Handy–Bessis bounds for the potential −3/r + r⁶ (four dimensions, ℓ = 3)

A particle in four dimensions has H = ½p² + V(r), with V = −3/r + r⁶ and ħ = m = 1. Its angular momentum is ℓ = 3. Bound the lowest level of this sector, E₀.

Bounds, including derived ones, are rounded outwards (lower ones down, upper ones up). Widths come from the printed numbers.

The reduced radial function u obeys −0.5u″ + Uu = Eu, with U = 7.875r⁻² − 3r⁻¹ + r⁶, and vanishes at the origin like r^(9/2). The lowest state has no node, so μₜ = ∫rᵗ Gu dr, with G = r^(9/2), are the moments of a positive measure. For a test function Gh, (H − E)Gh = GR with
  R = −0.5h″ − 4.5r⁻¹h′ + (r⁶ − 3r⁻¹ − E)h.
At E = E₀, ∫GRu dr = 0. Taking h = rᵗ gives
  μₜ₊₆ − Eμₜ − 3μₜ₋₁ − 0.5t(t + 8)μₜ₋₂ = 0
With μ₀ = 1, in terms of E, μ₁, μ₋₁, μ₂ and μ₃,
  μ₆ = E + 3μ₋₁
  μ₇ = 3 + Eμ₁ + 4.5μ₋₁
  μ₈ = 10 + 3μ₁ + Eμ₂
  μ₉ = 16.5μ₁ + 3μ₂ + Eμ₃

Their Hankel matrix must be positive, also when weighted by r⁻¹. For instance,
  μ₄μ₆ − μ₅² = Eμ₄ + 3μ₄μ₋₁ − μ₅² ≥ 0
  μ₅μ₇ − μ₆² = −E² + 3μ₅ − 6Eμ₋₁ + Eμ₁μ₅ + 4.5μ₅μ₋₁ − 9μ₋₁² ≥ 0
Where that fails, some h has R > 0, which the integral above forbids at E₀. At E = 9.3,
  h = r⁴ − 8r³ + 24.2r² − 32.7r + 16.64
  h′ = 4r³ − 24r² + 48.4r − 32.7
  h″ = 12r² − 48r + 48.4
  R = r¹⁰ − 8r⁹ + 24.2r⁸ − 32.7r⁷ + 16.64r⁶ − 9.3r⁴ + 71.4r³ − 225.06r² + 363.51r − 298.652 + 97.23r⁻¹
R is positive for r > 0, with minimum 0.044 at r ≈ 1.64. As h > 0 too, the local energy E + R/h exceeds E, and E₀ > 9.3 (Barta).
At E = 16,
  h = r⁴ − 5r³ + 7.4r² − 1.3r − 2.947
  h′ = 4r³ − 15r² + 14.8r − 1.3
  h″ = 12r² − 30r + 14.8
  R = r¹⁰ − 5r⁹ + 7.4r⁸ − 1.3r⁷ − 2.947r⁶ − 16r⁴ + 77r³ − 127.4r² + 81.1r − 22.948 + 14.691r⁻¹
R is positive for r > 0, with minimum 0.032 at r ≈ 1.47. Here h changes sign at r ≈ 1.63. Kept only where h < 0, so that hR < 0, the test function is a trial state of energy below E, so E₀ < 16.
The table has the best bounds found as more moments are used, each with an exactly checked h. Diagonalization guides the search for E. The interval's width is relative to the first excitation energy in this sector, E₁ − E₀ ≈ 10.0.

moments up to | matrix size | E₀ | width | seconds
r⁶ | 4 | none | — | 0.02
r⁸ | 5 | ≥ 7.0 | — | 0.04
r¹⁰ | 6 | [9.5, 14.3] | 0.48 | 0.05
r¹² | 7 | [9.95, 10.31] | 0.036 | 0.06
r¹⁴ | 8 | [10.163, 10.233] | 0.0070 | 0.07
r¹⁶ | 9 | [10.179, 10.195] | 0.0016 | 0.09
r²⁰ | 11 | [10.18811, 10.18878] | 6.7×10⁻⁵ | 0.1
r²⁴ | 13 | [10.188418, 10.188447] | 2.9×10⁻⁶ | 0.2
r²⁸ | 15 | [10.1884278, 10.1884290] | 1.2×10⁻⁷ | 0.3

With moments up to r¹²: without the matrix weighted by r⁻¹, only E₀ ≥ 7.5 is found. Any positive factor may multiply both the measure and the test function, which changes the recursion. With moments up to r¹², and factors scaled to the diagonalized state's size:

factor | E₀ | width
exp(−2r) | [10.07, 10.46] | 0.039
exp(−5r) | [9.98, 10.57] | 0.059
exp(−10r) | [9.4, 11.3] | 0.19
exp(−r²) | [10.10, 10.228] | 0.013
exp(−2r²) | [10.176, 10.27] | 0.0094
exp(−5r²) | [−1.4, 12.5] | 1.4

With the factor exp(−2r²),
  R = −0.5h″ + (4r − 4.5r⁻¹)h′ + (r⁶ − 8r² + 20 − 3r⁻¹ − E)h
  μₜ₊₆ − 8μₜ₊₂ + [4(t + 5) − E]μₜ − 3μₜ₋₁ − 0.5t(t + 8)μₜ₋₂ = 0
At E = 10.17,
  h = r⁶ − 5.6r⁵ + 12.27r⁴ − 14.3r³ + 9.93r² − 3.686r + 1.375
  h′ = 6r⁵ − 28r⁴ + 49.08r³ − 42.9r² + 19.86r − 3.686
  h″ = 30r⁴ − 112r³ + 147.24r² − 85.8r + 19.86
  R = r¹² − 5.6r¹¹ + 12.27r¹⁰ − 14.3r⁹ + 1.93r⁸ + 41.114r⁷ − 62.955r⁶ − 55.648r⁵ + 212.2941r⁴ − 137.491r³ − 85.5281r² + 155.18262r − 74.72575 + 12.462r⁻¹
R is positive for r > 0, with minimum 0.0038 at r ≈ 0.949. Also h > 0, so E₀ > 10.17.
At E = 10.4,
  h = r⁴ − 2r³ + r² − 0.63r − 1.2
  h′ = 4r³ − 6r² + 2r − 0.63
  h″ = 12r² − 12r + 2
  R = r¹⁰ − 2r⁹ + r⁸ − 0.63r⁷ − 9.2r⁶ + 16r⁵ + 17.6r⁴ − 41.16r³ + 9.2r² + 21.432r − 19.63 + 6.435r⁻¹
R is positive for r > 0, with minimum 0.032 at r ≈ 0.958. Here h changes sign at r ≈ 1.84, so E₀ < 10.4.

moments up to | E₀ with this factor | width | seconds
r⁶ | none | — | 0.02
r⁸ | [8.9, 11.3] | 0.24 | 0.04
r¹⁰ | [9.88, 10.33] | 0.045 | 0.06
r¹² | [10.176, 10.27] | 0.0094 | 0.07
r¹⁴ | [10.176, 10.1926] | 0.0017 | 0.08
r¹⁶ | [10.1868, 10.1899] | 3.1×10⁻⁴ | 0.1
r²⁰ | [10.18834, 10.188443] | 1.0×10⁻⁵ | 0.1
r²⁴ | [10.1884266, 10.1884301] | 3.5×10⁻⁷ | 0.2
r²⁸ | [10.1884280, 10.1884282] | 2.0×10⁻⁸ | 0.3

Let E* be the lowest level for ℓ = 4. With test functions r^(11/2) exp(−2r²) h,
  R = −0.5h″ + (4r − 5.5r⁻¹)h′ + (r⁶ − 8r² + 24 − 3r⁻¹ − E)h
  μₜ₊₆ − 8μₜ₊₂ + [4(t + 6) − E]μₜ − 3μₜ₋₁ − 0.5t(t + 10)μₜ₋₂ = 0
  μ₆ = −24 + E + 3μ₋₁ + 8μ₂
  μ₇ = 3 − 28μ₁ + Eμ₁ + 5.5μ₋₁ + 8μ₃
  μ₈ = 12 + 3μ₁ − 32μ₂ + Eμ₂ + 8μ₄
At E = 13.9,
  h = r⁴ − 5.5r³ + 10.2r² − 7.74r + 2.9
  h′ = 4r³ − 16.5r² + 20.4r − 7.74
  h″ = 12r² − 33r + 20.4
  R = r¹⁰ − 5.5r⁹ + 10.2r⁸ − 7.74r⁷ − 5.1r⁶ + 44r⁵ − 55.5r⁴ − 62.63r³ + 149.92r² − 32.484r − 69.89 + 33.87r⁻¹
R is positive for r > 0, with minimum 0.029 at r ≈ 1.33. Also h > 0, so E* > 13.9.
At E = 14.6,
  h = r⁴ + 30r³ − 50r² − 8r − 20
  h′ = 4r³ + 90r² − 100r − 8
  h″ = 12r² + 180r − 100
  R = r¹⁰ + 30r⁹ − 50r⁸ − 8r⁷ − 28r⁶ − 240r⁵ + 425.4r⁴ + 703r³ − 828r² − 542.2r + 436 + 104r⁻¹
R is positive for r > 0, with minimum 2.4 at r ≈ 1.57. Here h changes sign at r ≈ 1.88, so E* < 14.6.
Moments up to r²⁸ put E* in [14.1902413, 14.1902415], and E* − E₀ in [4.0018131, 4.0018135].